22 strictly correlated electrons in a super-Gaussian cloud with a dome-shaped core

In continuous three-dimensional space, 22 electrons have a density ρ that is the sum of a part ∝ (1 − r²/4) for r < 2, holding 4, and a part ∝ exp(−r³/27), holding 18. Pairs at distance d repel with w = 1/d. V is the least mean repulsion of any plan, a joint distribution of the 22 positions with density ρ.

Bounds on V are rounded outwards (lower ones down, upper ones up), and percentages come from the printed numbers unless stated otherwise.

A first bound uses only ∫r²ρ ≈ 4·(12/7) + 18·8.12 ≈ 153. As Σ_{i<j} d² = 22Σ|r_i|² − |Σr_i|², the mean d² of the 231 pairs is at most (2/21)·153 ≈ 14.6, and since w is falling and convex in d², V is at least 231 times w at that d²: V ≥ 60.4.

Upper bounds. The mean number N(r) within r is 1, 2, … at r = 0.825, 1.06, 1.23, 1.38, 1.51, 1.64, 1.77, 1.90, 2.06, 2.22, 2.37, 2.51, 2.65, 2.80, 2.94, 3.10, 3.26, 3.44, 3.64, 3.90, 4.27. Cut ρ into 2200 thin shells of equal weight, deal them into 100 equally likely configurations, optimize each one's angles and rotate it at random. Placing electrons at N(r) = t, 1 + t, 2 + t, … for 0 < t < 1 gives V ≤ 75.433, the zigzag t, 2 − t, 2 + t, 4 − t, 4 + t, … gives 75.391, and annealing the deal gives 75.362 (12 s).

Lower bounds. Suppose w ≥ g = u(r) + u(r′) + Σ_{l≤L} K_l(r, r′) P_l(cos θ) at all radii and mutual angles θ, where each kernel K_l is positive semidefinite. Summed over all pairs and self-pairs, its term is a sum of squared multipole moments, which average at least those of ρ (zero for l > 0). So V ≥ 21∫ρu + ½∬ρρK₀ − ½Σ∫ρK_l(r, r). A semidefinite program finds g in 22 radial splines, and interval arithmetic checks it everywhere, lowering it slightly where needed. Gaps to the best plan are relative to its repulsion:
L | unknowns | V ≥ | gap | time | g at r = r′ = 2.4
0 | 253 | 53.033 | 30% | 4 s | 0.208
1 | 506 | 69.635 | 7.6% | 9 s | 0.294 + 0.131 cos θ
2 | 759 | 73.225 | 2.8% | 7 s | 0.321 + 0.174 cos θ + 0.061 P₂
3 | 1012 | 74.818 | 0.72% | 9 s | 0.341 + 0.213 cos θ + 0.107 P₂ + 0.042 P₃
4 | 1265 | 75.197 | 0.22% | 11 s | 0.350 + 0.230 cos θ + 0.131 P₂ + 0.061 P₃ + 0.019 P₄
6 | 1771 | 75.282 | 0.11% | 19 s | 0.355 + 0.241 cos θ + 0.146 P₂ + 0.076 P₃ + 0.031 P₄ + 0.008 P₅
8 | 2277 | 75.284 | 0.10% | 30 s | 0.355 + 0.241 cos θ + 0.146 P₂ + 0.076 P₃ + 0.031 P₄ + 0.008 P₅
Terms of g under 0.0005 in size are left out.

So 75.284 ≤ V ≤ 75.362. What follows is uncertified. In the best plan, multipole fluctuations account for 2% of the unrounded gap (l = 0), 4% (l = 2), 6% (l = 3), 6% (l = 4), 5% (l = 5) and 2% (l = 7). The rest is any other l, w − g on the plan's pairs, and discretization.

The bound's derivative approximates the Kantorovich potential v = δV/δρ; a trap −v would balance the repulsion. The last three columns are averages over the best plan, for an electron at r and for the count within r:
r | N(r) | ρ | v − v(5) | r² × outward force | distance to nearest neighbour | count's variance
0.47 | 0.19 | 0.44 | 6.09 | 0.17 | 1.5 | 0.2
0.69 | 0.60 | 0.42 | 5.88 | 0.53 | 1.4 | 0.2
1.2 | 2.81 | 0.34 | 5.16 | 2.35 | 1.5 | 0.9
1.5 | 4.91 | 0.27 | 4.65 | 3.97 | 1.6 | 0.4
1.8 | 7.24 | 0.18 | 4.11 | 5.86 | 1.7 | 0.9
2.2 | 9.87 | 0.11 | 3.39 | 8.48 | 1.7 | 0.7
2.5 | 11.91 | 0.089 | 2.88 | 10.32 | 1.9 | 1.3
2.9 | 14.71 | 0.064 | 2.26 | 12.48 | 2.0 | 1.5
3.2 | 16.65 | 0.047 | 1.83 | 13.90 | 2.2 | 0.8
3.7 | 19.24 | 0.024 | 1.21 | 15.74 | 2.6 | 1.2
4.5 | 21.38 | 0.0054 | 0.402 | 17.70 | 2.9 | 0.6
5 | 21.82 | 0.0016 | 0 | 18.52 | 3.4 | 0.2

How closely the rounded series for g follow w at r = r′ = 2.4 (rounded and not yet lowered, they can slightly exceed it):
θ | w | L = 1 | L = 2 | L = 4 | L = 8
15° | 1.596 | 0.421 | 0.544 | 0.752 | 0.806
30° | 0.805 | 0.407 | 0.510 | 0.651 | 0.679
45° | 0.544 | 0.387 | 0.459 | 0.527 | 0.533
60° | 0.417 | 0.360 | 0.400 | 0.416 | 0.416
75° | 0.342 | 0.328 | 0.342 | 0.339 | 0.340
90° | 0.295 | 0.294 | 0.291 | 0.292 | 0.294
105° | 0.263 | 0.260 | 0.252 | 0.262 | 0.262
120° | 0.241 | 0.229 | 0.226 | 0.240 | 0.240
150° | 0.216 | 0.181 | 0.208 | 0.213 | 0.215
180° | 0.208 | 0.163 | 0.208 | 0.209 | 0.207

Each program's dual is a relaxed pair distribution. In any plan 22 + 2⟨Σ_{i<j} P_l(cos θ)⟩ is a mean square, but these distributions need to keep it nonnegative only for l ≤ L:
l | L = 1 | L = 2 | L = 4 | L = 8 | plan
1 | 0.04 | 0.1 | 0.2 | 0.2 | 0.1
2 | −203 | 0.9 | 0.3 | 0.6 | 0.6
3 | 53 | −203 | 0.8 | 0.5 | 1.3
4 | 184 | 177 | 10 | 11 | 10
5 | −16 | 12 | −55 | 2.3 | 2.3
6 | −104 | 149 | 116 | 21 | 48